Ground-state bootstrap of three planar rotors with cosine coupling

The angles φⱼ have period 2π, and nⱼ = −i ∂/∂φⱼ has no cut-off. H = n₁² + n₂² + n₃² + V, with
  V = −cos 2φ₁ − 2 cos(φ₁ − φ₃) − cos 2φ₂ + 2 cos(φ₂ − φ₃) − cos 2φ₃.
Bound the ground energy E₀ on both sides.

Bounds are rounded outwards (lower ones down, upper ones up). Gaps and growth factors come from the printed numbers.

The ground state is invariant under (φ₁, φ₂, φ₃) → (−φ₁, −φ₂, −φ₃), (φ₁, φ₂, φ₃) → (φ₁ + π, φ₂ + π, φ₃ + π) and (φ₁, φ₂) → (φ₂ + π, φ₁ + π). For an angle θ, write i[H, θ] = 2κm with [θ, m] = i, and V′ = i[m, V]. The stationarity of m sin tθ is the recursion 2κt⟨m cos tθ m⟩ = ⟨V′ sin tθ⟩ − ½κt³⟨cos tθ⟩. For instance, at t = 1:
  θ = 2φ₁: κ = 4, m = 0.5n₁, V′ = sin 2φ₁ + sin(φ₁ − φ₃)
    ⟨m cos θ m⟩ = (1 − 4⟨cos 2φ₁⟩ + ⟨cos(φ₁ + φ₃)⟩ − ⟨cos 4φ₁⟩ − ⟨cos(3φ₁ − φ₃)⟩)/16
  θ = φ₁ − φ₃: κ = 2, m = 0.5n₁ − 0.5n₃, V′ = sin 2φ₁ + 2 sin(φ₁ − φ₃) − sin(φ₂ − φ₃) − sin 2φ₃
    ⟨m cos θ m⟩ = 0.25 + 0.25⟨cos(φ₁ + φ₃)⟩ − 0.25⟨cos(φ₁ − φ₃)⟩ − 0.125⟨cos(φ₁ − φ₂)⟩ − 0.125⟨cos(3φ₁ − φ₃)⟩ − 0.25⟨cos(2φ₁ − 2φ₃)⟩ + 0.125⟨cos(φ₁ + φ₂ − 2φ₃)⟩ − 0.125⟨cos(φ₁ − 3φ₃)⟩
  θ = 2φ₃: κ = 4, m = 0.5n₃, V′ = −sin(φ₁ − φ₃) + sin(φ₂ − φ₃) + sin 2φ₃
    ⟨m cos θ m⟩ = (1 + ⟨cos(φ₁ + φ₃)⟩ − ⟨cos(φ₂ + φ₃)⟩ − 4⟨cos 2φ₃⟩ − ⟨cos(φ₁ − 3φ₃)⟩ + ⟨cos(φ₂ − 3φ₃)⟩ − ⟨cos 4φ₃⟩)/16

For a real periodic F, H is the local energy ε = (H exp F)/exp F plus a positive form in the operators ∂ⱼ − ∂ⱼF. Take
  F = 0.22 cos 2φ₁ + 0.33 cos(φ₁ − φ₃) + 0.22 cos 2φ₂ − 0.33 cos(φ₂ − φ₃) + 0.22 cos 2φ₃
  ∂₁F = −0.44 sin 2φ₁ − 0.33 sin(φ₁ − φ₃)
  ∂₂F = −0.44 sin 2φ₂ + 0.33 sin(φ₂ − φ₃)
  ∂₃F = 0.33 sin(φ₁ − φ₃) − 0.33 sin(φ₂ − φ₃) − 0.44 sin 2φ₃
  ε = −0.5082 − 0.12 cos 2φ₁ − 0.2904 cos(φ₁ + φ₃) − 1.34 cos(φ₁ − φ₃) + 0.1089 cos(φ₁ − φ₂) − 0.12 cos 2φ₂ + 0.2904 cos(φ₂ + φ₃) + 1.34 cos(φ₂ − φ₃) − 0.12 cos 2φ₃ + 0.0968 cos 4φ₁ + 0.1452 cos(3φ₁ − φ₃) + 0.1089 cos(2φ₁ − 2φ₃) − 0.1089 cos(φ₁ + φ₂ − 2φ₃) + 0.1452 cos(φ₁ − 3φ₃) + 0.0968 cos 4φ₂ − 0.1452 cos(3φ₂ − φ₃) + 0.1089 cos(2φ₂ − 2φ₃) − 0.1452 cos(φ₂ − 3φ₃) + 0.0968 cos 4φ₃
A sum of squares proves ε ≥ −3.4, so E₀ ≥ −3.4.

At level L, an operator O combines products of up to L of V's exponentials, and of up to L − 1 with one nⱼ. Every state has ⟨O†O⟩ ≥ 0, and the ground state is stationary and has ⟨O†[H, O]⟩ ≥ 0 too. The least and greatest ⟨H⟩ that they allow bound E₀, by exactly checked semidefinite duals. The gap is from the lower bound to the best trial energy, relative to the energy gained from V, −E₀ ≈ 2.35.

L | operators | lower, from ⟨O†O⟩ alone | lower | upper | gap | seconds
1 | 14 | −2.95 | −2.81 | none | 0.20 | 0.09
2 | 86 | −2.392 | −2.370 | 1.33 | 0.010 | 4

Trial states give E₀ ≤ −2.21 (a product state) and E₀ ≤ −2.346 (all |nⱼ| ≤ 9). With constraints left out at level 2:

restriction | lower | distance from the best trial energy grows by
only multiples of one term's angle | −2.412 | ×2.8
⟨O†[H, O]⟩ ≥ 0 only at level 1, stationarity kept | −2.387 | ×1.7
no product of two exponentials | −2.445 | ×4.1
no new operator uses φ₁ − φ₃ or φ₂ − φ₃ | −2.46 | ×4.8
no new operator uses 2φ₃ | −2.388 | ×1.8

The constraints bound other means too. The last two columns are uncertified.

mean of | certified at level 2, with ⟨H⟩ ≤ the trial energy | an optimum of ⟨O†O⟩ ≥ 0 at level 1 | product state
cos(φ₁ − φ₃) | [0.694, 0.732] | 0.73 | 0.69
cos 2φ₁ | [0.391, 0.441] | 0.48 | 0.46
cos 2φ₃ | [0.439, 0.500] | 0.46 | 0.53
n₁² | [0.510, 0.604] | 0.43 | 0.61
n₁n₂ | [−0.044, 0.002] | −0.015 | 0 within 10⁻⁴
n₃² | [0.663, 0.760] | 0.54 | 0.77

The harmonic approximation min V + ½Σω, with min V ≈ −7 and ω ≈ 2.83, 3.46, 4.47, gives −1.62, which is provably too high.